Stability against breakup of charges (−2, +3, +3, −2, −2) of masses (10, 3, 3, 1, 1)

Five point charges move in continuous three-dimensional space, with H = Σ pᵢ²/2mᵢ + Σᵢ<ⱼ qᵢqⱼ/rᵢⱼ and ħ = 1. Particles 1 to 5 have charges −2, +3, +3, −2, −2 and masses 10, 3, 3, 1, 1. E is the bottom of the spectrum, at zero total momentum, with identical particles symmetric in space. Labels such as 12 name groups of particles. Is there a bound state, and by how much?

All bounds are rounded outwards (lower ones down, upper ones up). Percentages come from the printed numbers and, except the first trial function's, are rounded down.

By the HVZ theorem the continuum starts at the lowest breakup into two fragments. A trial energy proves binding only against lower bounds on those. A fragment with no attraction counts as 0, and a pair with attraction −g/r and ν = 1/mᵢ + 1/mⱼ has −g²/(2ν). Triples are bounded below by a verified local energy (Barta) or by their pairs, and quadruples by a splitting into triples. Upper bounds come from Gaussians or from their own breakups. Rounded outwards:
12, 13: g = 6, ν = 13/30, energy [−41.539, −41.538]
24, 25, 34, 35: g = 6, ν = 4/3, energy −13.5
123: [−41.604, −41.538], not shown to be below its pair 12
124, 125, 134, 135: [−43.556, −43.465], at least 4.6% below its pair 12
234, 235: [−13.520, −13.500], not shown to be below its pair 24
245, 345: [−17.495, −17.451], at least 29% below its pair 24
1234, 1235: [−60.953, −55.038]
1245, 1345: [−44.088, −43.465]
2345: [−29.570, −27.000]

The breakups, up to symmetry, are:
fragments | their charges | energy
245 + 13 | −1, +1 | [−59.034, −58.989]
124 + 35 | −1, +1 | [−57.056, −56.965]
1234 + 5 | +2, −2 | [−60.953, −55.038]
1245 + 3 | −3, +3 | [−44.088, −43.465]
123 + 45 | +4, −4 | [−41.604, −41.538]
2345 + 1 | +2, −2 | [−29.570, −27.000]
234 + 15 | +4, −4 | [−13.520, −13.500]
145 + 23 | −6, +6 | 0
The threshold is in [−60.953, −58.989]. If the lowest breakup has oppositely charged fragments, their 1/r tail binds them. Here every breakup is of that type. So the system is bound whatever a trial function gives.

A first trial function is exp(−Σ aᵢⱼrᵢⱼ²), with a₁₂ = a₁₃ = 15, a₂₄ = a₂₅ = a₃₄ = a₃₅ = 2.3 and the rest zero. Its kinetic energy is (3/2)Σaν ≈ (3/2)(2 × 15 × 13/30 + 4 × 2.3 × 4/3) ≈ 37.9. Each ⟨1/r⟩ is √(8/(πΩ)), where Ω is the pair's resistance in a network of conductances aᵢⱼ: Ω₁₂ = Ω₁₃ = 0.05884, Ω₁₄ = Ω₁₅ = 0.2507, Ω₂₃ = 0.1020, Ω₂₄ = Ω₂₅ = Ω₃₄ = Ω₃₅ = 0.2429, Ω₄₅ = 0.4348. The potential energy is −12 × 6.579 + 8 × 3.187 + 9 × 4.997 − 24 × 3.238 + 4 × 2.420 ≈ −76.5. The total, about −38.6, is 37% short of −60.953.

Sums of such Gaussians, symmetrized and with every aᵢⱼ locally optimized as a random search adds terms, under a growing cap on their widths, give in ball arithmetic the upper bounds U. Margins are relative, and rounded down.
Gaussians | U | margin below −60.953 | below −58.989 (no proof) | seconds
1 | −51.5 | −15.6% | −12.7% | 0.03
4 | −59.0 | −3.21% | 0.0186% | 0.1
12 | −60.7 | −0.416% | 2.90% | 0.7
35 | −61.431 | 0.784% | 4.13% | 2.0
100 | −61.554 | 0.986% | 4.34% | 6.7
300 | −61.576 | 1.02% | 4.38% | 38

U first passes −60.953 with 35 Gaussians. The system is bound, by at least 0.623. A separate splitting of H into triples gives E ≥ −81.86, so the binding energy is at most 22.9.

In the last trial state (⟨1/r⟩ is rounded so as to raise the energy, and ⟨r⟩ is uncertified):
pairs | qᵢqⱼ | ⟨1/r⟩ | ⟨r⟩ | ⟨r⟩ of the pair alone
12, 13 | −6 | 8.5602 | 0.249 | 0.108
14, 15 | +4 | 2.9630 | 0.468 | –
23 | +9 | 3.2569 | 0.405 | –
24, 25, 34, 35 | −6 | 3.4409 | 0.436 | 0.333
45 | +4 | 2.2843 | 0.573 | –